Heat-bath dynamics of a solid-on-solid interface between two walls

Each site of an infinite chain has a height from 0 to 4. A configuration's weight has a factor 1/2 for each step of size 1, 1/4 for each step of size 2, 1/8 for each step of size 3 and 1/16 for each step of size 4. At rate 1 each site is redrawn given all the others. Bound the generator's gap Δ in equilibrium.

All bounds are rounded outwards (lower ones down, upper ones up). The percentage width comes from the printed bounds, as does the factor after “at least”, which is rounded down.

Minus the generator is H = Σhᵢ, with projectors hᵢ = 1 − (conditional average over site i). In each context, with a dot for that site, the odds of 0:1:2:3:4 are
256:64:16:4:1 in 0·0
64:64:16:4:1 in 0·1 1·0
16:16:16:4:1 in 0·2 2·0
4:4:4:4:1 in 0·3 3·0
1:1:1:1:1 in 0·4 4·0
16:64:16:4:1 in 1·1
4:16:16:4:1 in 1·2 2·1
1:4:4:4:1 in 1·3 3·1
1:4:4:4:4 in 1·4 4·1
1:4:16:4:1 in 2·2
1:4:16:16:4 in 2·3 3·2
1:4:16:16:16 in 2·4 4·2
1:4:16:64:16 in 3·3
1:4:16:64:64 in 3·4 4·3
1:4:16:64:256 in 4·4

Path coupling gives Δ ≥ κ if a one-site difference between two copies always heals faster, by κ, than it spreads. The difference heals at rate 1, and spreads at the total variation by which it shifts a neighbour's law. When the site beyond is 0, 1, 2, 3, 4, that is:
difference | either side | worst total
0/1 | 16320/50809, 4080/15049, 444/2173, 39/238, 12/85 | 32640/50809
0/2 | 8112/18073, 2268/6109, 567/1378, 243/697, 81/265 | 16224/18073
0/3 | 2988/5797, 1047/2086, 1047/2173, 855/1717, 342/745 | 5976/5797
0/4 | 939/1705, 1431/2533, 27/53, 1431/2533, 939/1705 | 2862/2533
1/2 | 2016/7897, 1260/4141, 315/1066, 135/574, 180/901 | 2520/4141
1/3 | 984/2533, 615/1414, 15/41, 615/1414, 984/2533 | 615/707
1/4 | 342/745, 855/1717, 1047/2173, 1047/2086, 2988/5797 | 5976/5797
2/3 | 180/901, 135/574, 315/1066, 1260/4141, 2016/7897 | 2520/4141
2/4 | 81/265, 243/697, 567/1378, 2268/6109, 8112/18073 | 16224/18073
3/4 | 12/85, 39/238, 444/2173, 4080/15049, 16320/50809 | 32640/50809
So κ = 1 − 2862/2533 = −329/2533, which fails.

H² is H plus anticommutators, and only nearby ones can be negative. They obey {hᵢ,hⱼ} ≥ −c(hᵢ + hⱼ), with c the largest canonical correlation below 1 between the two sites, given the rest. The leading cases, one for each nonzero value:
context | joint weights | c²
0··0 | [[256,64,16,4,1], [64,64,16,4,1], [16,16,16,4,1], [4,4,4,4,1], [1,1,1,1,1]] | 0.188
0··1 | [[256,256,64,16,4], [64,256,64,16,4], [16,64,64,16,4], [4,16,16,16,4], [1,4,4,4,4]] | 0.177
0··2 | [[256,256,256,64,16], [64,256,256,64,16], [16,64,256,64,16], [4,16,64,64,16], [1,4,16,16,16]] | 0.176
0··3 | [[256,256,256,256,64], [64,256,256,256,64], [16,64,256,256,64], [4,16,64,256,64], [1,4,16,64,64]] | 0.177
0··4 | [[256,256,256,256,256], [64,256,256,256,256], [16,64,256,256,256], [4,16,64,256,256], [1,4,16,64,256]] | 0.176
1··1 | [[64,64,16,4,1], [64,256,64,16,4], [16,64,64,16,4], [4,16,16,16,4], [1,4,4,4,4]] | 0.176
1··2 | [[64,64,64,16,4], [64,256,256,64,16], [16,64,256,64,16], [4,16,64,64,16], [1,4,16,16,16]] | 0.175
1··3 | [[64,64,64,64,16], [64,256,256,256,64], [16,64,256,256,64], [4,16,64,256,64], [1,4,16,64,64]] | 0.177
2··2 | [[16,16,16,4,1], [16,64,64,16,4], [16,64,256,64,16], [4,16,64,64,16], [1,4,16,16,16]] | 0.174
So c ≤ 0.434: H² ≥ (1 − 2c)H gives Δ ≥ 0.132.

The transfer matrix on 0, 1, 2, 3, 4 is [[16,8,4,2,1], [8,16,8,4,2], [4,8,16,8,4], [2,4,8,16,8], [1,2,4,8,16]]/16. From (16x² − 27x + 9)(16x³ − 53x² + 42x − 9) = 0 its top eigenvalue is 2.262, with eigenvector (1, 1.337, 1.456, 1.337, 1). Unrounded, these give P(0) = 0.1300, P(1) = 0.2323, P(2) = 0.2754, P(3) = 0.2323, P(4) = 0.1300.

Upper bounds. A test function Σₓe^(ikx)uₓ gives Δ ≤ f/S, its Dirichlet form over its variance, per site. Below, [w] is 1 where the string w occurs and 0 elsewhere. S is the Fourier sum of the covariances at all distances, and both come from unrounded values. The best few distinct bounds from each length of string, with k the best multiple of π/2 or π/3 for each u:
u | mean | covariance at distance 0, 1, … | k | S | f | Δ ≤
height | 2.00 | 1.50, 0.816, 0.443 | 0 | 5.08 | 0.820 | 0.162
[0] | 0.130 | 0.113, 0.0406, 0.0169 | 0 | 0.2605 | 0.08434 | 0.324
[0] − [3] | −0.102 | 0.352, 0.130, 0.0589 | 0 | 0.8561 | 0.2559 | 0.299
[0] − [4] | 0 | 0.260, 0.108, 0.0518 | 0 | 0.6951 | 0.1773 | 0.256
[00] | 0.0575 | 0.0542, 0.0221, 0.00793 | 0 | 0.127 | 0.0666 | 0.525
[11] | 0.103 | 0.0922, 0.0349, 0.00953 | 0 | 0.1943 | 0.1388 | 0.715
Optimizing u on 2, 3, 4 sites (20, 100, 500 parameters, 1 s) gives Δ ≤ 0.1606, 0.1605, 0.1605 at k = 0.

Lower bounds. Let εₘ be the least nonzero level of m consecutive terms with the worst fixed boundary. Terms more than 1 apart commute, so their products are ≥ 0, and ‖h‖ ≤ 1. Squaring the block and adding its translates, as Knabe did, then gives Δ ≥ (mεₘ − 1)/(m − 1). Gosset and Mozgunov's weights j(m + 1 − j) on the terms give (25/18)(ε₃ − 3/10) at m = 3. A semidefinite program also finds a γ for which H² − γH splits into positive m-term pieces and positive distant products, so Δ ≥ γ.
m | largest matrix | εₘ ≥ | that boundary | Knabe | Gosset–Mozgunov | unknowns in the program | γ | seconds
2 | 25 | 0.5662 | 0…0 | 0.1324 | 0.1324 | 250 | 0.1562 | 0.2
3 | 125 | 0.3973 | 0…0 | 0.0959 | 0.135 | – | not run | 0.1

So 0.1562 ≤ Δ ≤ 0.1605, a width of 2.7% of the upper bound. The level ε₃ exceeds Δ by a factor of at least 2.4.